Bounds on an excitation energy: two N–H σ bonds and one lone pair of the molecule CN=NN

The molecule CH₅N₃ (SMILES CN=NN, with its heavy atoms numbered from the left). Bond lengths in Å: N4–H8 1.00; N4–H9 1.01. We keep 6 electrons in 5 localized RHF/6-31G* orbitals, and freeze the other 26. Filled in the mean field: 1 = σ(N4–H9), 2 = σ(N4–H8), 3 = p(N4). Empty: 4 = σ*(N4–H8), 5 = σ*(N4–H9).
H = Σ h_pq E_pq + ½ Σ (pq|rs) (E_pq E_rs − δ_qr E_ps), where E_pq = a†_p↑ a_q↑ + a†_p↓ a_q↓. It is defined by these rounded integrals, in millihartree, with h_pq = h_qp and (pq|rs) = (qp|rs) = (rs|pq). Any others are small, and are set to zero.
h11 = −3612, h22 = −3624, h33 = −3135, h44 = −2442, h55 = −2452, h12 = −222, h14 = −15, h15 = −515, h24 = −515, h25 = −18, h45 = 12
(11|11) = 778, (11|22) = 473, (11|33) = 539, (11|44) = 444, (11|55) = 686, (22|22) = 786, (22|33) = 542, (22|44) = 688, (22|55) = 450, (33|33) = 606, (33|44) = 490, (33|55) = 491, (44|44) = 671, (44|55) = 420, (55|55) = 672
(12|12) = 18, (13|13) = 49, (14|14) = 22, (15|15) = 168, (23|23) = 49, (24|24) = 168, (25|25) = 22, (34|34) = 22, (35|35) = 22, (45|45) = 19
(11|12) = 22, (11|14) = −15, (11|15) = 62, (11|24) = 119, (11|25) = 31, (11|45) = −10, (22|12) = 19, (22|14) = 32, (22|15) = 119, (22|24) = 62, (22|25) = −13, (22|45) = −9, (33|12) = 19, (33|14) = −3, (33|15) = 128, (33|24) = 128, (33|45) = −21, (44|12) = 9, (44|14) = 26, (44|15) = 111, (44|24) = 9, (44|25) = −13, (44|45) = −11, (55|12) = 13, (55|14) = −13, (55|15) = 12, (55|24) = 113, (55|25) = 24, (55|45) = −12
(12|14) = 14, (12|15) = 15, (12|24) = 16, (12|25) = 15, (12|45) = 12, (13|23) = 26, (13|34) = 12, (13|35) = 27, (14|24) = −10, (14|25) = 11, (14|45) = 16, (15|24) = 54, (15|25) = −8, (15|45) = −13, (23|34) = 27, (23|35) = 12, (24|45) = −13, (25|45) = 16, (34|35) = 7

How far is the second singlet level of one symmetry above the first, and what is that state made of? Answer with proved bounds. The answer is for this Hamiltonian, not the real molecule. The exact low levels and their states were computed first, by diagonalization. No proof relies on them, but they were used to pose the problem, and help to choose the symmetry, where to start, which bounds to try or keep and when to stop. A ket such as |2u20d⟩ is the normalized, spin-adapted configuration with those occupations n1, n2, …, where u and d are single electrons that raise and lower the running spin by ½ (Condon–Shortley phases, creators in orbital order). Numbers are shown rounded, so 0.00 need not be exactly zero, and bounds are rounded outwards. Any number whose inputs aren't all shown comes from unrounded values, and a list of the lowest or largest may stop within a tie.

Setting up
Every term of H conserves the parity of n3. E₁ ≤ E₂ ≤ … are the levels of H on the 30 singlet configurations of 6 electrons with n3 even.
Measure energies from ⟨22200|H|22200⟩ = 2h11 + 2h22 + 2h33 + (11|11) + (22|22) + (33|33) + 4(11|22) + 4(11|33) + 4(22|33) − 2(12|12) − 2(13|13) − 2(23|23) = −2·3612 − 2·3624 − 2·3135 + 778 + 786 + 606 + 4·473 + 4·539 + 4·542 − 2·18 − 2·49 − 2·49 = −12588. The mean field of |22200⟩, F_pq = h_pq + Σ_r n_r [(pq|rr) − ½(pr|rq)], has F11 = −877, F22 = −875, F33 = −465, F44 = 590, F55 = 590, F12 = −169 and F45 = −75, with the rest at most 4 in size.
The lowest diagonal energies:
  |22200⟩ at 0
  ⟨2u20d|H|2u20d⟩ = F55 − F22 − (22|55) + 2(25|25) = 590 + 875 − 450 + 2·22 = 1059 (σ(N4–H8) → σ*(N4–H9))
  ⟨u22d0|H|u22d0⟩ = F44 − F11 − (11|44) + 2(14|14) = 590 + 877 − 444 + 2·22 = 1067 (σ(N4–H9) → σ*(N4–H8))

A lower bound on E₃
The bootstrap with a penalty was tried first, without success. Bounds on E₃, E₄, E₅ and E₆ were sought with five model spaces from a greedy search, and the one below was picked for a wide gap, favouring fewer states to follow. Another on E₃ reached β = 960 (computed), but the simpler proof is kept. Gershgorin's theorem, with positive weights w, comes from a square (w_g c_f ± w_f c_g)² in the amplitudes of each two coupled configurations. Outside a chosen model space, it puts H above the diagonal matrix G_f = H_ff − R_f/w_f, with R_f = Σ |H_fg| w_g over the others outside. If the model space has m configurations, then by min-max level m + 1 is at least the lowest row G_f.
Take |22200⟩, |2u2d0⟩, |u220d⟩, |2u20d⟩ and |u22d0⟩ as the model space. To reach a target t, start at w = 1 and keep raising each weight to the first whole number above R_f/(H_ff − t).
Take the target t = 0.3 H_ff + 640, the best for the fold below of ten that were tried, each raised by bisection as far as limited weights allow. Eight rows fall short, the worst needing 694/226 = 3.1 for |220ud⟩, 487/388 = 1.3 for |22002⟩ and 1308/609 = 2.1 for |ud2ud⟩. The weights settle at 38 for |220ud⟩; 28 for |ud2ud⟩; 15 for |202ud⟩, |022ud⟩ and |uu2dd⟩; 14 for |22002⟩ and |22020⟩; 4 to 12 for 18 more. For example:
  |220ud⟩: 1237 − (139·12 to |2u02d⟩ + 139·12 to |u20d2⟩ + 5144 to 8 others)/38 = 1014
  |ud2ud⟩: 1784 − (253·15 to |uu2dd⟩ + 226·15 to |022ud⟩ + 9642 to 18 others)/28 = 1183
Let i and j run over a model space, and on the span of the other configurations let H be at least a diagonal matrix with entries b_f > e. Completing the square in their amplitudes folds them into the effective Hamiltonian M_ij = H_ij − Σ_f H_if H_fj/(b_f − e) (Löwdin's partitioning). As H − e has no more negative eigenvalues than M − e, and M falls as e rises, level k is at least the lesser of e and M's k-th eigenvalue.
Fold into |22200⟩, |2u2d0⟩, |u220d⟩, |2u20d⟩ and |u22d0⟩, with b_f = 0.3 H_ff + 640 and e = 940. This e is a round value near the best one, which was found numerically. The largest terms:
  |20220⟩: couplings 168, −75, 0, −18, −23; H_ff = 1971, b_f − e = 291
  |ud220⟩: couplings 14, 22, 13, −16, 124; H_ff = 2020, b_f − e = 306
  |ud202⟩: couplings 11, 13, 18, 123, −16; H_ff = 2013, b_f − e = 304
  |u022d⟩: couplings 0, 97, 168, 10, 0; H_ff = 3093, b_f − e = 628
  |02202⟩: couplings 168, 0, −72, −21, −18; H_ff = 1976, b_f − e = 293
  |0u2d2⟩: couplings 0, 168, 97, 0, 8; H_ff = 3094, b_f − e = 628
Then:
  M11 = 0 − 168²/291 − 168²/293 − 65²/235 − … = −240
  M22 = 1113 − 168²/628 − 75²/291 − 97²/628 − … = 1015
  M33 = 1117 − 168²/628 − 72²/293 − 97²/628 − … = 1021
  M44 = 1059 − 123²/304 − 67²/321 − 52²/235 − … = 955
  M23 = 96 − 97·168/628 − 168·97/628 − 12·12/71 + … = 41
M's lower triangle:
  |22200⟩: −239.5
  |2u2d0⟩: 53.6, 1015
  |u220d⟩: 49.3, 41, 1020.5
  |2u20d⟩: 38.4, −82, 121.3, 955
  |u22d0⟩: 32, 118.6, −79.7, 6.6, 966
Its eigenvalues are −245.5, 764, 953, 1079 and 1166.5. So E₃ ≥ 940.

Trial states for E₁ and E₂
The eigenvalues θ₁ ≤ θ₂ ≤ … of H in a trial space of selected configurations (Ritz values) bound the levels from above. Their unit vectors φ_k, with the largest coefficient positive, have residuals r_k = (H − θ_k)φ_k outside that space. Select |22200⟩, |2u2d0⟩, |u220d⟩, |2u20d⟩ and |u22d0⟩, and follow two states. Their matrix's lower triangle:
  |22200⟩: 0
  |2u2d0⟩: 0, 1113
  |u220d⟩: −1.4, 96, 1117
  |2u20d⟩: 5.7, −66, 140, 1059
  |u22d0⟩: 0, 140, −65, 10, 1067
Then θ = (0.0, 829.8) and |r|² = (68600, 22700). Here φ₁ = 1.00|22200⟩ − 0.01|2u20d⟩ + …; φ₂ = 0.52|2u2d0⟩ − 0.52|u220d⟩ + 0.49|2u20d⟩ − 0.47|u22d0⟩ + …. Lehmann's bound is Temple's for m states at once. If level m + 1 is at least β > θ_m, then levels 1 to m are at least the eigenvalues, in order, of the matrix L_kl = θ_k δ_kl − r_k·r_l/√((β − θ_k)(β − θ_l)). With β = 940, L11 = 0.0 − 68600/940 = −73, L22 = 829.8 − 22650/110 = 624 and L12 = 410/√(940·110) = 1.3. Its eigenvalues give E₁ ≥ −74 and E₂ ≥ 624. From here, aim for a window of at most 20 on E₂ − E₁.
Large residuals:
  |20220⟩: H_ff = 1971, r₁ = 1.00·168 + 0.0056·18 + 0.00054·75 − 0.00025·23 = 168, r₂ = −37
  |202ud⟩: H_ff = 2069, r₁ = −0.41, r₂ = 0.487·67 + 0.52·16 + 0.47·15 − 0.52·9 = 43
  |20202⟩: H_ff = 2632, r₁ = 22, r₂ = 0.49·58 + 0.52·23 + 0.52·21 + 0.0042·22 = 51
  |ud220⟩: H_ff = 2020, r₁ = 14, r₂ = −0.47·124 + 0.52·22 − 0.49·16 − 0.52·13 + … = −61
  |ud202⟩: H_ff = 2013, r₁ = 11, r₂ = 0.49·123 − 0.52·18 + 0.47·16 + 0.52·13 + … = 65
  |02220⟩: H_ff = 2651, r₁ = 22, r₂ = −0.47·58 − 0.52·22.6 − 0.52·20 + 0.0042·22 = −49
  |022ud⟩: H_ff = 2081, r₁ = 0.08, r₂ = −0.47·64 − 0.52·15 − 0.49·14 + 0.52·11 = −39
  |02202⟩: H_ff = 1976, r₁ = 1.00·168 − 0.0020·72 + 0.0056·21 − 0.00025·18 = 168, r₂ = 36
This step's goal is to bring the window on E₂ below 9.2. Steps of up to six configurations were tried, but the best of each size falls short of that. Add all but |202ud⟩ and |022ud⟩, the best six of these for the windows on E₁ and E₂. Then θ = (−29.6, 814.1) and |r|² = (8410, 7380). With β = 940, L11 = −29.62 − 8410/970 = −38.29, L22 = 814.06 − 7380/126 = 755 and L12 = 165/√(970·126) = 0.47. Its eigenvalues give E₁ ≥ −38.3 and E₂ ≥ 755. Choosing by |r₂| gives θ = (−0.6, 814.7), |r|² = (68000, 8310), E₁ ≥ −73.0, E₂ ≥ 748.3.
Large residuals:
  |202ud⟩: H_ff = 2069, r₁ = 8.9, r₂ = 46
  |uu2dd⟩: H_ff = 2090, r₁ = 58, r₂ = 1.8
  |u022d⟩: H_ff = 3093, r₁ = 0.95, r₂ = −31
  |u02d2⟩: H_ff = 3036, r₁ = −3.2, r₂ = −24
  |022ud⟩: H_ff = 2081, r₁ = 9.3, r₂ = −41
  |0u22d⟩: H_ff = 3047, r₁ = −3.5, r₂ = 23
  |0u2d2⟩: H_ff = 3094, r₁ = 0.34, r₂ = 33
This step's goal is to bring the window on E₂ below 10.4. Steps of fewer configurations were tried first, but the best of each size falls short of that. Add all but |uu2dd⟩ and |0u22d⟩, the best five of these for the windows on E₁ and E₂. Then θ = (−29.7, 809.7) and |r|² = (8010, 1010). With β = 940, L11 = −29.7 − 8010/970 = −37.96, L22 = 809.654 − 1015/130.35 = 801.87 and L12 = 299/√(970·130.35) = 0.84. Its eigenvalues give E₁ ≥ −38.0 and E₂ ≥ 801.8.

Result
E₂ lies in [801.8, 809.7] and E₁ lies in [−38, −29.7]. So the excitation energy, E₂ − E₁, is between 801.8 + 29.7 = 831.5 and 809.7 + 38 = 847.7, or in [22.62, 23.07] eV. Diagonalization gives E₂ − E₁ = 842.4 (computed).

The state of E₂
Here φ₁ = 0.99|22200⟩ − 0.09|20220⟩ − 0.09|02202⟩ − 0.02|ud220⟩ + …; φ₂ = 0.50|2u2d0⟩ − 0.50|u220d⟩ + 0.50|2u20d⟩ − 0.48|u22d0⟩ + …. As E₁ ≤ −29.7 and E₃ ≥ 940, every other level is at least 130 from θ₂. The part of φ₂ on those levels is then at most |r| over that distance, so φ₂ is within arcsin(31.9/130) = 0.25 radians of the true state. Angles obey the triangle inequality, so in the true state these configurations have the weights:
  |2u2d0⟩: cos²(arccos 0.504 ± 0.25), in [0.07, 0.50]
  |u220d⟩: cos²(arccos 0.502 ± 0.25), in [0.07, 0.50]
  |2u20d⟩: cos²(arccos 0.496 ± 0.25), in [0.07, 0.49]
The bootstrap bounds an operator from below by writing it, at fixed electron number and spin, as a constant plus spin-summed squares |O|² = O†O of combinations of aa, a†a† or a†a (the P, Q and G conditions). Its certificates are checked exactly but not printed. The bootstrap of H itself was also solved along the way, and gives the unused bound E₁ ≥ −34.4, which is tighter than the −38 used above.